Rotating before bounding: six Pauli strings on two qubits

Each site has a spin ½ with Pauli matrices X, Y, Z, and a string is a product of these. Enclose the lowest eigenvalue E₀ of
  (a) H = −X₁ + Z₂ + X₁X₂ + Y₁X₂ − Z₁Z₂ − Z₁Y₂
  (b) H = −4X₁ + 2Z₂ − X₁X₂ + 2Y₁X₂ − 3Z₁Z₂ − 2Z₁Y₂
  (c) H = X₁ − Z₂ + X₁X₂ − Y₁X₂ + Z₁Z₂ + 2Z₁Y₂

Bounds, including intermediate ones, are rounded outwards (lower ones down, upper ones up). Percentages come from the rounded numbers as printed.

(a) A sum Σ aP of mutually anticommuting strings squares to Σ a², so it is at least −√(Σ a²). Splitting the terms into such groups,
  −X₁ − Z₁Z₂ − Z₁Y₂ ≥ −√(1 + 1 + 1) = −√3
  X₁X₂ + Y₁X₂ + Z₂ ≥ −√(1 + 1 + 1) = −√3
and E₀ ≥ −2√3 ≥ −3.4642.

A unitary U = exp(iθG/2) keeps the spectrum but changes this bound, so G and θ can be chosen to improve it. A string P that anticommutes with G becomes U†PU = cP + i·sPG, where c = cos θ and s = sin θ. G = Z₁X₂ with c = 0.6, s = −0.8 sends
  −X₁ → −0.6X₁ + 0.8Y₁X₂, Z₂ → 0.6Z₂ + 0.8Z₁Y₂, X₁X₂ → 0.6X₁X₂ − 0.8Y₁, Y₁X₂ → 0.6Y₁X₂ + 0.8X₁, −Z₁Z₂ → −0.6Z₁Z₂ − 0.8Y₂, −Z₁Y₂ → −0.6Z₁Y₂ + 0.8Z₂
and gives H′ = 0.2X₁ + 1.4Y₁X₂ + 1.4Z₂ + 0.2Z₁Y₂ + 0.6X₁X₂ − 0.8Y₁ − 0.6Z₁Z₂ − 0.8Y₂.

Grouping again,
  0.2X₁ − 0.8Y₁ − 0.6Z₁Z₂ + 0.2Z₁Y₂ ≥ −1.04
  0.6X₁X₂ + 1.4Y₁X₂ + 1.4Z₂ − 0.8Y₂ ≥ −2.219
so E₀ ≥ −3.259.

For an upper bound, use the original H and take the state (unnormalized, with Z = 1 on ↑):
  (3 − 2i)|↑↑⟩ + (−1 + 2i)|↑↓⟩ + (1 − 2i)|↓↑⟩ − 6|↓↓⟩ on sites 1 and 2, with ⟨X₁⟩ = 26/59, ⟨Z₂⟩ = −23/59, ⟨X₁X₂⟩ = −46/59, ⟨Y₁X₂⟩ = −24/59, ⟨Z₁Y₂⟩ = 32/59, ⟨Z₁Z₂⟩ = 39/59
This gives ⟨H⟩ = −26/59 − 23/59 − 46/59 − 24/59 − 39/59 − 32/59 = −190/59 ≤ −3.2203.

Hence −3.259 ≤ E₀ ≤ −3.2203, a gap of 1.2% of the trial energy's depth below the spectrum's mean (at 0). Numerically (uncertified) E₀ ≈ −3.2361, so the lower bound has 59% of the slack.

(b) Grouping the terms,
  −4X₁ − 3Z₁Z₂ − 2Z₁Y₂ ≥ −√(16 + 9 + 4) = −√29
  −X₁X₂ + 2Y₁X₂ + 2Z₂ ≥ −√(1 + 4 + 4) = −3
and E₀ ≥ −3 − √29 ≥ −8.3852.

G = Z₁X₂ with c = 0.96, s = 0.28 sends
  −4X₁ → −3.84X₁ − 1.12Y₁X₂, 2Z₂ → 1.92Z₂ − 0.56Z₁Y₂, −X₁X₂ → −0.96X₁X₂ − 0.28Y₁, 2Y₁X₂ → 1.92Y₁X₂ − 0.56X₁, −3Z₁Z₂ → −2.88Z₁Z₂ + 0.84Y₂, −2Z₁Y₂ → −1.92Z₁Y₂ − 0.56Z₂
and gives H′ = −4.4X₁ + 0.8Y₁X₂ + 1.36Z₂ − 2.48Z₁Y₂ − 0.96X₁X₂ − 0.28Y₁ − 2.88Z₁Z₂ + 0.84Y₂.

Grouping again,
  −4.4X₁ − 0.28Y₁ − 2.88Z₁Z₂ − 2.48Z₁Y₂ ≥ −5.821
  −0.96X₁X₂ + 0.8Y₁X₂ + 1.36Z₂ + 0.84Y₂ ≥ −2.029
so E₀ ≥ −7.85.

For an upper bound, use the original H and take the state:
  (2 + 2i)|↑↑⟩ + (2 + i)|↑↓⟩ + (1 + i)|↓↑⟩ + 6|↓↓⟩ on sites 1 and 2, with ⟨X₁⟩ = 32/51, ⟨Z₂⟩ = −31/51, ⟨X₁X₂⟩ = 10/17, ⟨Y₁X₂⟩ = −22/51, ⟨Z₁Y₂⟩ = 8/51, ⟨Z₁Z₂⟩ = 37/51
This gives ⟨H⟩ = −4·(32/51) + 2·(−31/51) − 10/17 + 2·(−22/51) − 3·(37/51) − 2·(8/51) = −23/3 ≤ −7.6666.

Hence −7.85 ≤ E₀ ≤ −7.6666, a gap of 2.4% of the trial energy's depth below the spectrum's mean (at 0). Numerically E₀ ≈ −7.7223, so the lower bound has 70% of the slack.

(c) Grouping the terms,
  X₁ + Z₁Z₂ + 2Z₁Y₂ ≥ −√(1 + 1 + 4) = −√6
  X₁X₂ − Y₁X₂ − Z₂ ≥ −√(1 + 1 + 1) = −√3
and E₀ ≥ −√3 − √6 ≥ −4.1816.

G = Z₁X₂ with c = 0.6, s = −0.8 sends
  X₁ → 0.6X₁ − 0.8Y₁X₂, −Z₂ → −0.6Z₂ − 0.8Z₁Y₂, X₁X₂ → 0.6X₁X₂ − 0.8Y₁, −Y₁X₂ → −0.6Y₁X₂ − 0.8X₁, Z₁Z₂ → 0.6Z₁Z₂ + 0.8Y₂, 2Z₁Y₂ → 1.2Z₁Y₂ − 1.6Z₂
and gives H′ = −0.2X₁ − 1.4Y₁X₂ − 2.2Z₂ + 0.4Z₁Y₂ + 0.6X₁X₂ − 0.8Y₁ + 0.6Z₁Z₂ + 0.8Y₂.

Grouping again,
  −0.2X₁ − 0.8Y₁ + 0.6Z₁Z₂ + 0.4Z₁Y₂ ≥ −1.096
  0.6X₁X₂ − 1.4Y₁X₂ − 2.2Z₂ + 0.8Y₂ ≥ −2.793
so E₀ ≥ −3.889.

For an upper bound, use the original H and take the state:
  −3i|↑↑⟩ + (−3 − 2i)|↑↓⟩ + 6|↓↑⟩ + (1 + 3i)|↓↓⟩ on sites 1 and 2, with ⟨X₁⟩ = −9/34, ⟨Z₂⟩ = 11/34, ⟨X₁X₂⟩ = ⟨Z₁Y₂⟩ = −27/34, ⟨Y₁X₂⟩ = 15/34, ⟨Z₁Z₂⟩ = −15/34
This gives ⟨H⟩ = −9/34 − 11/34 − 27/34 − 15/34 − 15/34 + 2·(−27/34) = −131/34 ≤ −3.8529.

Hence −3.889 ≤ E₀ ≤ −3.8529, a gap of 0.94% of the trial energy's depth below the spectrum's mean (at 0). Numerically E₀ ≈ −3.8730, so the upper bound has 56% of the slack.